27 free fermions in a polyomino of 15 squares

· · A · · ·
· B C · · ·
· D E · · ·
F G H I · ·
J K L M N O

A to O are unit squares. Spinless fermions fill the lowest 27 levels λₙ of the continuum −∇² in their union, which has hard walls. Bound each level and the total energy. Which level is sin πx sin πy?

Bounds are rounded outwards (lower ones down, upper ones up). Gaps and percentages come from the printed bounds.

With area 15, the Li–Yau bound on the sum is 2π×27²/15 ≥ 305.3. Cutting the region into rectangles, and freeing each side that isn't entirely wall, lowers every level. A rectangle's levels are π² times the sum of (half-waves/length)² along x and y:

piece | size | hard on | levels/π²
A | 1×1 | left, right, top | 1 + (1/2)² = 5/4; too high: 1 + (3/2)² = 13/4
BCDE | 2×2 | left, right | (1/2)² + 0 = 1/4; (1/2)² + (1/2)² = 1/2; 1 + 0 = 1; (1/2)² + 1 = 5/4; 1 + (1/2)² = 5/4; 1 + 1 = 2; (3/2)² + 0 = 9/4; (1/2)² + (3/2)² = 5/2; (3/2)² + (1/2)² = 5/2; too high: 1 + (3/2)² = 13/4
FGHIJKLM | 4×2 | left, bottom | (1/8)² + (1/4)² = 5/64; (3/8)² + (1/4)² = 13/64; (5/8)² + (1/4)² = 29/64; (1/8)² + (3/4)² = 37/64; (3/8)² + (3/4)² = 45/64; (7/8)² + (1/4)² = 53/64; (5/8)² + (3/4)² = 61/64; (7/8)² + (3/4)² = 85/64; (9/8)² + (1/4)² = 85/64; (1/8)² + (5/4)² = 101/64; (3/8)² + (5/4)² = 109/64; (9/8)² + (3/4)² = 117/64; (5/8)² + (5/4)² = 125/64; (11/8)² + (1/4)² = 125/64; (7/8)² + (5/4)² = 149/64; (11/8)² + (3/4)² = 157/64; too high: (13/8)² + (1/4)² = 173/64
NO | 2×1 | right, bottom, top | (1/4)² + 1 = 17/16; (3/4)² + 1 = 25/16; too high: (5/4)² + 1 = 41/16

Hard partitions raise every level:

piece | size | levels/π²
A | 1×1 | 1 + 1 = 2; too high: 1 + 2² = 5
BCDE | 2×2 | (1/2)² + (1/2)² = 1/2; (1/2)² + 1 = 5/4; 1 + (1/2)² = 5/4; 1 + 1 = 2; (1/2)² + (3/2)² = 5/2; (3/2)² + (1/2)² = 5/2; 1 + (3/2)² = 13/4; (3/2)² + 1 = 13/4; too high: (1/2)² + 2² = 17/4
FGHIJKLM | 4×2 | (1/4)² + (1/2)² = 5/16; (1/2)² + (1/2)² = 1/2; (3/4)² + (1/2)² = 13/16; (1/4)² + 1 = 17/16; (1/2)² + 1 = 5/4; 1 + (1/2)² = 5/4; (3/4)² + 1 = 25/16; (5/4)² + (1/2)² = 29/16; 1 + 1 = 2; (1/4)² + (3/2)² = 37/16; (1/2)² + (3/2)² = 5/2; (3/2)² + (1/2)² = 5/2; (5/4)² + 1 = 41/16; (3/4)² + (3/2)² = 45/16; 1 + (3/2)² = 13/4; (3/2)² + 1 = 13/4; too high: (7/4)² + (1/2)² = 53/16
NO | 2×1 | (1/2)² + 1 = 5/4; 1 + 1 = 2; (3/2)² + 1 = 13/4; too high: (1/2)² + 2² = 17/4

Crouzeix–Raviart levels μₙ on triangles of diameter at most h give 1/λₙ ≤ 1/μₙ + (0.1893h)² (Liu). This proves λ₃₁ ≥ 33.2, which lets the Lehmann–Goerisch method turn 30 piecewise polynomial Ritz functions into lower bounds. Level by level, there are four lower bounds and two upper ones:

n | ≥ cut | ≥ enclosing 6×5 box | ≥ Liu | ≥ Lehmann | ≤ Ritz | ≤ partitioned
1 | 0.77 | 0.66 | 2.14 | 2.15268 | 2.15270 | 3.09
2 | 2.00 | 1.49 | 4.05 | 4.06157 | 4.06159 | 4.94
3 | 2.46 | 1.85 | 4.57 | 4.59702 | 4.59704 | 4.94
4 | 4.47 | 2.67 | 6.66 | 6.69882 | 6.69884 | 8.02
5 | 4.93 | 2.86 | 7.88 | 7.92318 | 7.92320 | 10.49
6 | 5.70 | 3.82 | 9.57 | 9.65023 | 9.65026 | 12.34
7 | 6.93 | 4.04 | 10.37 | 10.44905 | 10.44907 | 12.34
8 | 8.17 | 4.64 | 10.88 | 10.94812 | 10.94814 | 12.34
9 | 9.40 | 4.78 | 12.02 | 12.08737 | 12.08739 | 12.34
10 | 9.86 | 5.96 | 12.22 | 12.29315 | 12.29317 | 12.34
11 | 10.48 | 6.02 | 13.48 | 13.56396 | 13.56398 | 15.43
12 | 12.33 | 6.59 | 14.07 | 14.16079 | 14.16081 | 17.89
13 | 12.33 | 7.24 | 15.78 | 15.88335 | 15.88338 | 19.74
14 | 12.33 | 7.41 | 16.58 | 16.70610 | 16.70613 | 19.74
15 | 13.10 | 7.93 | 17.67 | 17.81644 | 17.81646 | 19.74
16 | 13.10 | 8.43 | 17.91 | 18.06739 | 18.06742 | 19.74
17 | 15.42 | 8.78 | 19.60 | 19.73920 | 19.73921 | 22.83
18 | 15.57 | 10.14 | 21.53 | 21.77184 | 21.77195 | 24.68
19 | 16.80 | 10.26 | 22.31 | 22.53768 | 22.53778 | 24.68
20 | 18.04 | 10.40 | 22.94 | 23.19951 | 23.19965 | 24.68
21 | 19.27 | 10.70 | 23.42 | 23.67364 | 23.67372 | 24.68
22 | 19.27 | 10.96 | 24.34 | 24.61415 | 24.61433 | 25.30
23 | 19.73 | 11.44 | 25.59 | 25.87962 | 25.87991 | 27.76
24 | 22.20 | 12.33 | 26.34 | 26.63610 | 26.63650 | 32.08
25 | 22.97 | 13.17 | 26.86 | 27.16384 | 27.16431 | 32.08
26 | 24.21 | 13.42 | 28.57 | 28.91339 | 28.91424 | 32.08
27 | 24.67 | 13.82 | 29.80 | 30.17662 | 30.17833 | 32.08

Below, bracketing sums the cut and partitioned columns, and the finer Liu row and the last row sum theirs. The other rows are separate runs. Rows with a polynomial degree use Lehmann–Goerisch and Ritz, on meshes that are plain or graded towards the re-entrant corners. Liu's totals are compared with the last upper bound.

method | size | total ≥ | total ≤ | gap/upper | time
bracketing | 4 and 4 pieces | 346 | 509 | 32% | –
Liu, h = 0.35 | 676 edges | 396.7 | – | 12% | 0.1 s
Liu, h = 0.088 | 11344 edges | 447.1 | – | 0.95% | 2.1 s
degree 2 | 197 functions | no bound, as Ritz value 30 is 34.61 | 471.1 | – | 20 ms
degree 3 | 475 functions | 443.3 | 452.7 | 2.1% | 50 ms
degree 3, graded | 883 functions | 447.4 | 452.1 | 1.0% | 0.1 s
degree 5, graded | 3711 functions | 451.3648 | 451.3696 | 0.0011% | 0.5 s

The function sin πx sin πy vanishes on every grid line, so 2π² = 19.739… is an exact level. Only the enclosure of λ₁₇ contains it, so it is that level, and simple. It has 15 nodal domains, where Courant's theorem allows 17.